A donor in a parabolic dot

The confinement has ω_x = 1, ω_y = 1 and ω_z = 2. In effective atomic units and without spin, H = ½p² + ½x² + ½y² + 2z² − 1/r. Enclose E, the lowest level with L_z = m = 0 and even parity under z → −z, in the 3D continuum.

Bounds, including intermediate ones, are rounded outwards (lower ones down, upper ones up). Gaps and percentages come from the printed numbers.

Expanded, H = H₀ − 1/r with H₀ = ½p² + ½ρ² + 2z², where ρ² = x² + y². Its transverse frequency is 1. Its spectrum in the sector starts at E₀ = 1 + 0.5·2 = 2.

Dropping the harmonic terms leaves the Coulomb level n = 1, so E ≥ −1/2. Giving 0.285p² to the attraction puts its level n = 1 at −0.5/0.57. Then H₀ − 0.285p² starts at 2·√0.43 ≥ 1.311. Together, E ≥ 0.433. From above, the trial function e^(−λr) with nℓ = 1s has ⟨H⟩ = 0.5λ² − λ + 3/λ², and λ = 1.9 gives E ≤ 0.737.

To prove E ≥ ε, show that H − ε has no negative eigenvalue. For a share t of the kinetic energy, write H − ε = [t(p² + λ²)/2 − 1/r] + W. The bracket is diagonal in the Sturmians, which are Coulomb functions with the common exponent λ and ⟨1/r⟩ = 1. Its entries are tλn − 1, with n = radial nodes + ℓ + 1, so only the first few are negative. If W ≥ 0, then W ≥ WP(PWP)⁻¹PW for any projector P (Aronszajn), and with P on a few Sturmians that leaves a finite matrix. For one function φ, with w = ⟨s, Wφ⟩ on each Sturmian s, the determinant changes sign, so that one negative eigenvalue is lifted, if ⟨φ, Wφ⟩ + Σw²/(tλn − 1) < 0. Sturmians left out of a table have w = 0.

Take t = 0.348, λ = 2.5 and ε = 0.527. Then H₀ − 0.174p² starts at 2·√0.652 ≥ 1.6149. That is at least ε + tλ²/2 = 1.6145, so W ≥ 0. For the single Sturmian φ with nℓ = 1s,
  Wφ = [1.63/r − 3.652 + ½ρ² + 2z²]φ.
The table has each operator's element between s and φ at λ = 1. By scaling, w is their sum with the weights −3.652/2.5 = −1.4608, 0.5/2.5³ = 0.032 and 2/2.5³ = 0.128, plus 1.63 for s = φ.
s (nℓ) | overlap | ρ² | z² | w | tλn − 1 | w²/(tλn − 1)
1s | 1 | 2 | 1 | 0.36120 | −0.13 | −1.0036
2s | −√2/2 | −3√2 | −3√2/2 | 0.62565 | 0.74 | 0.52897
3s | 0 | 2√3 | √3 | 0.33255 | 1.61 | 0.068689
3d | 0 | −√6 | √6 | 0.23515 | 1.61 | 0.034345
4s | 0 | −1 | −1/2 | −0.096000 | 2.48 | 0.0037161
4d | 0 | 1 | −1 | −0.096000 | 2.48 | 0.0037161
The last column and ⟨φ, Wφ⟩ = 0.36120 add up to −0.0030 < 0. That lifts the bracket's only negative entry, so E ≥ 0.527.

Now P takes all Sturmians with n ≤ N. The upper bound is Rayleigh–Ritz's in the same shells, with its own λ, and both are checked in interval arithmetic.
N | functions | λ | t | lower | upper | gap/binding | seconds, given λ
1 | 1 | 2.3 | 0.39 | 0.530 | 0.74 | 0.14 | 0.01
2 | 2 | 3.5 | 0.2043 | 0.532 | 0.618 | 0.059 | 0.01
3 | 4 | 2.6 | 0.3257 | 0.5414 | 0.558 | 0.011 | 0.02
5 | 9 | 3 | 0.2614 | 0.54247 | 0.5438 | 9.1e-4 | 0.02
7 | 16 | 3 | 0.2613 | 0.542575 | 0.542703 | 8.8e-5 | 0.02
10 | 30 | 5 | 0.1077 | 0.5426505 | 0.54265530 | 3.3e-6 | 0.02
14 | 56 | 5 | 0.1 | 0.542654748 | 0.542654761 | 8.9e-9 | 0.01
The binding energy obeys 1.457345239 ≤ E₀ − E ≤ 1.457345252, and relative gaps use its lower end. The earlier lower bounds fall short of the best upper one by 72% (free atom), 7.5% (shared kinetic energy) and 1.1% (one-function projection).

Perturbation theory from −1/2 adds 3 at first order, and −32.25 (ℓ = 0) and −7.5 (ℓ = 2) at second order. Its total, −37.3, is below the best lower bound by 2600% of the binding energy.

Keeping only the lowest angular momenta, at N = 7 and the same λ, with t searched afresh:
max ℓ | its weight in ψ at N = 14 (uncertified) | lower | upper
0 | 0.98681 | 0.5415 | 0.594
2 | 0.01297 | 0.54253 | 0.5443
4 | 2.2e-4 | 0.542571 | 0.542738

The best Ritz function's moments (uncertified), with the first trial's in brackets, are ⟨1/r⟩ ≈ 1.69 (1.90), ⟨ρ²⟩ ≈ 0.601 (0.554) and ⟨z²⟩ ≈ 0.197 (0.277).

Varying a factor on the confining frequencies:
factor | E₀ | binding at least | at most
0.3 | 0.6 | 0.9187 | 0.9188
0.7 | 1.4 | 1.2591 | 1.2592
1 | 2 | 1.4573 | 1.4574
1.4 | 2.8 | 1.6818 | 1.6819

The sector's lowest level of H + gρ² is concave in g, and its slope is the mean ⟨ρ²⟩. So the chords between lower bounds at ±g and E ≤ 0.542654761 enclose that mean.
g | lower at g | lower at −g | mean ≥ | ≤
0.1 | 0.601039324 | 0.480474869 | 0.583 | 0.622
0.01 | 0.548650147 | 0.536621674 | 0.5995 | 0.6034
0.002 | 0.543856815 | 0.541451174 | 0.60102 | 0.60180